Quenched free energy of a disordered hard-core gas with second-neighbour attraction

No two neighbouring sites of an infinite chain may both be occupied. A step adds a site, with weight u if occupied, times x if it and the site two back both are. Steps are independently of type A with (x, u) = (2, 1) or B with (x, u) = (6, 6), with probabilities 3/4 and 1/4. Bound γ = lim ⟨ln Z⟩/N = −βf per step.

Bounds are rounded outwards (lower ones down, upper ones up), as are the least and greatest ratios below. Gaps come from the printed numbers.

The state is the last two sites, 00, 01 or 10. From the old state (row) to the new (column), the transfer matrices are A = [1 1 0; 0 0 1; 1 2 0] and B = [1 6 0; 0 0 1; 1 36 0].

By Jensen, averaging Z itself bounds γ from above: (3/4)A + (1/4)B = [4 9 0; 0 0 4; 4 42 0]/4 has the characteristic polynomial 4λ³ − 4λ² − 42λ + 33 and top eigenvalue 3.3829, so γ ≤ 1.2188. Multiplying each type's matrix by some c > 0 only adds ⟨ln c⟩ to γ, but can improve this annealed bound (Morita). Annealing shifts the types' frequencies to 0.471 and 0.529, and c = (5, 1) counters that. It gives [16 21 0; 0 0 16; 16 66 0]/4, with eigenvalue 9.0842, and subtracting (3/4) ln 5 leaves γ ≤ 0.9995. Such weights on runs of 2, 3 and 4 steps give 0.9827, 0.9721 and 0.9674. From below, ln Z is convex in the entries' logarithms, so each entry may be replaced by its geometric mean: [1 1.565 0; 0 0 1; 1 4.120 0] has eigenvalue 2.3061, and γ ≥ 0.8355.

End the product of matrices with the column e = (3, 2, 4), which doesn't change γ. A step M after the k steps W multiplies Z by a weighted mean of the ratios of WMe's components to We's, whatever came earlier. So the mean logarithms of the least and greatest ratio bound γ.
k = 0: Ae = (5, 4, 7): 5/3 to 2; Be = (15, 4, 75): 2 to 75/4. So (3/4) ln(5/3) + (1/4) ln 2 ≤ γ ≤ (3/4) ln 2 + (1/4) ln(75/4), or 0.556 ≤ γ ≤ 1.253.
k = 1: AAe = (9, 7, 13): 7/4 to 13/7; ABe = (19, 75, 23): 23/7 to 75/4; BAe = (29, 7, 149): 7/4 to 149/75; BBe = (39, 75, 159): 53/25 to 75/4. So (3/4) ln(7/4) + (3/16) ln(23/7) + (1/16) ln(53/25) ≤ γ ≤ (9/16) ln(13/7) + (1/4) ln(75/4) + (3/16) ln(149/75), or 0.689 ≤ γ ≤ 1.210.
k = 2: AAAe = (16, 13, 23): 23/13 to 13/7; AABe = (94, 23, 169): 23/7 to 13; ABAe = (36, 149, 43): 43/23 to 149/75; ABBe = (114, 159, 189): 53/25 to 189/23; BAAe = (51, 13, 261): 261/149 to 13/7; BABe = (469, 23, 2719): 23/7 to 18.249; BBAe = (71, 149, 281): 281/159 to 149/75; BBBe = (489, 159, 2739): 53/25 to 913/53. The unrounded ratios give 0.704 ≤ γ ≤ 1.117.
k = 3: AAAAe = (29, 23, 42): 23/13 to 42/23; AAABe = (117, 169, 140): 140/23 to 13; AABAe = (185, 43, 334): 43/23 to 334/169; AABBe = (273, 189, 432): 432/169 to 189/23; ABAAe = (64, 261, 77): 261/149 to 77/43; ABABe = (492, 2719, 515): 515/43 to 18.249; ABBAe = (220, 281, 369): 281/159 to 41/21; ABBBe = (648, 2739, 807): 269/63 to 913/53; BAAAe = (94, 23, 484): 23/13 to 484/261; BAABe = (232, 169, 922): 922/261 to 13; BABAe = (930, 43, 5400): 43/23 to 1.987; BABBe = (1068, 189, 5838): 2.147 to 189/23; BBAAe = (129, 261, 519): 261/149 to 519/281; BBABe = (607, 2719, 1297): 4.615 to 18.249; BBBAe = (965, 281, 5435): 281/159 to 1.985; BBBBe = (1443, 2739, 6213): 2.268 to 913/53. The unrounded ratios give 0.836 ≤ γ ≤ 1.107.

Gaps are relative to the plain annealed bound's excess over the last row's midpoint, 0.257.
k | sequences | γ ≥ | γ ≤ | gap | time
3 | 16 | 0.836 | 1.107 | 105% | <0.01 s
4 | 32 | 0.847 | 1.045 | 77% | <0.01 s
5 | 64 | 0.902 | 1.039 | 53% | <0.01 s
6 | 128 | 0.907 | 1.004 | 38% | <0.01 s
7 | 256 | 0.932 | 1.001 | 27% | <0.01 s
8 | 512 | 0.934 | 0.983 | 19% | <0.01 s
10 | 2,048 | 0.948 | 0.973 | 9.7% | 0.02 s
12 | 8,192 | 0.955 | 0.968 | 5.1% | 0.05 s
14 | 32,768 | 0.9588 | 0.9647 | 2.3% | 0.2 s
16 | 131,072 | 0.9604 | 0.9634 | 1.2% | 0.9 s
18 | 524,288 | 0.9613 | 0.9628 | 0.58% | 3 s

The periodic chain AABA = [3 4 42; 3 5 6; 4 5 78] grows at 1.0976 per step, above γ. Long pure stretches, with eigenvalues 1.8019 and 6.0973, give 0.8936, below γ.